Casimir bounds for Fe₁₂ as a 12-site fragment of the square lattice

All 12 sites are Fe³⁺ (s = 5/2). H = Σ J Sᵢ·Sⱼ over 13 bonds (model values, cm⁻¹):
J = 60 on 1–2, 2–3, 3–4, 3–7, 4–8, 5–6, 5–9, 6–7, 6–10, 7–8, 9–10, 10–11, 11–12
Bound E₀, the lowest of its 2.2×10⁹ energies, by splitting H into solvable pieces.

Bounds are rounded outwards (lower ones down, upper ones up). Gaps, the slack and its shares come from the printed numbers.

If H is a sum of pieces, E₀ is at least the sum of their lowest eigenvalues. S(A) sums the spins on the sites A, so S(A)² = Σ s(s+1) + 2Σ Sᵢ·Sⱼ. Two such spins of sizes a and b, coupled to c (written a ⊗ b → c), have S(A)·S(B) = [c(c+1) − a(a+1) − b(b+1)]/2. Images are under (1 12)(2 11)(3 10)(4 9)(5 8)(6 7).

Minimizing each bond, E₀ ≥ −13×60×(5/2)×(5/2 + 1) = −6825. That would need S₃·S(2,4,7) = −3×8.75 = −26.25, below its minimum −21.25.

A star is a site with some of its neighbours. A linear program shares the couplings among stars:
  30 S₆·S(5,7,10) ≥ −30×(5/2)×(15/2 + 1) = −637.5; likewise S₇·S(3,6,8)
  60 S₂·S(1,3) ≥ −60×(5/2)×(5 + 1) = −900; likewise S₁₁·S(10,12)
  60 S₄·S(3,8) ≥ −60×(5/2)×(5 + 1) = −900; likewise S₉·S(5,10)
  30 S₆·S(5,10) ≥ −30×(5/2)×(5 + 1) = −450; likewise S₇·S(3,8)
Pairs in several pieces get their full J: 2×30 = 60 on 3–7, 5–6, 6–7 (and pairs equivalent by symmetry). So E₀ ≥ −2×637.5 − 2×900 − 2×900 − 2×450 = −5775. Bicliques such as S(3,8)·S(4,7) gain nothing.

Any state's mean energy bounds E₀ from above. A collinear state with 2, 4, 5, 7, 10, 12 down satisfies every bond and gives −13×375 = −4875. In a coupled state Sᵢ acts as gᵢS(A) (projection theorem), with g = 1 at first. Joining A to B adds the energy K times the product S(A)·S(B), where K = Σ J gᵢgⱼ over the bonds between them:
  Align S(1,3) to 5: g = 1/2.
  Align S(10,12) to 5: g = 1/2.
  S(1,3) with S₂, 5 ⊗ 5/2 → 5/2: product (8.75 − 30 − 8.75)/2 = −15, K = 2×60×(1/2) = 60, energy −900; g scales by (30 − 15)/8.75 = 12/7 and −5/7.
  S(1,2,3) with S₈, 5/2 ⊗ 5/2 → 5: product (30 − 8.75 − 8.75)/2 = 6.25, K = 0, energy 0; g scales by 1/2 and 1/2.
  S(1,2,3,8) with S₄, 5 ⊗ 5/2 → 5/2: product (8.75 − 30 − 8.75)/2 = −15, K = 60×(3/7) + 60×(1/2) = 390/7, energy −5850/7; g scales by (30 − 15)/8.75 = 12/7 and −5/7.
  S(1,2,3,4,8) with S₆, 5/2 ⊗ 5/2 → 5: product (30 − 8.75 − 8.75)/2 = 6.25, K = 0, energy 0; g scales by 1/2 and 1/2.
  S(10,12) with S₁₁, 5 ⊗ 5/2 → 5/2: product (8.75 − 30 − 8.75)/2 = −15, K = 2×60×(1/2) = 60, energy −900; g scales by (30 − 15)/8.75 = 12/7 and −5/7.
  S₅ with S(10,11,12), 5/2 ⊗ 5/2 → 5: product (30 − 8.75 − 8.75)/2 = 6.25, K = 0, energy 0; g scales by 1/2 and 1/2.
  S(5,10,11,12) with S₉, 5 ⊗ 5/2 → 5/2: product (8.75 − 30 − 8.75)/2 = −15, K = 60×(1/2) + 60×(3/7) = 390/7, energy −5850/7; g scales by (30 − 15)/8.75 = 12/7 and −5/7.
  S(5,9,10,11,12) with S₇, 5/2 ⊗ 5/2 → 5: product (30 − 8.75 − 8.75)/2 = 6.25, K = 0, energy 0; g scales by 1/2 and 1/2.
  S(1,2,3,4,6,8) with S(5,7,9,10,11,12), 5 ⊗ 5 → 0: product (0 − 30 − 30)/2 = −30, K = 2×60×(18/49)×(1/2) + 2×60×(3/7)×(1/2) + 60×(1/2)×(1/2) = 3075/49, energy −92250/49.
So E₀ ≤ −2×900 − 2×5850/7 − 92250/49 < −5354.0, with S = 0.

method | certified E₀ | relative gap to −5551.8
13 bonds | ≥ −6825.0 | 23%
+ 22 stars | ≥ −5775.0 | 4.0%
+ 2 bicliques | ≥ −5775.0 | 4.0%
+ mixtures of S(A)², S(B)², S(A)·S(B) on pairs, ≤ 6 connected sites, stars or bicliques (0.5 s) | ≥ −5775.0 | 4.0%
SDP, ⟨O†O⟩ ≥ 0 for O linear in the spins (36 moments, <0.1 s) | ≥ −6825.1 | 23%
SDP, O quadratic (1167 moments, 2 s) | ≥ −5563.3 | 0.21%
collinear | ≤ −4875.0 | 12%
coupled | ≤ −5354.0 | 3.6%
matrix-product state (80 multiplets kept, S = 0, 2 s) | ≤ −5551.8 | 0

Uncertified ⟨Sᵢ·Sⱼ⟩, averaged over images, in the matrix-product state (coupled state in brackets): −7.90 (−7.50) on 1–2, −6.68 (−7.50) on 2–3, −7.08 (−6.43) on 3–4, −6.79 (−5.51) on 3–7, −7.47 (−7.50) on 4–8, −7.10 (−6.43) on 5–6, −6.50 (−7.50) on 6–7. The last split's slack, −5551.8 + 5775 = 223.2, divides among its pieces by how far their means in that state (from unrounded correlations) exceed their minima:
piece | mean | minimum | share with images
30 S₆·S(5,10) | −416.6 | −450 | 30%
60 S₄·S(3,8) | −873 | −900 | 24%
30 S₆·S(5,7,10) | −611.6 | −637.5 | 23%
60 S₂·S(1,3) | −874.6 | −900 | 23%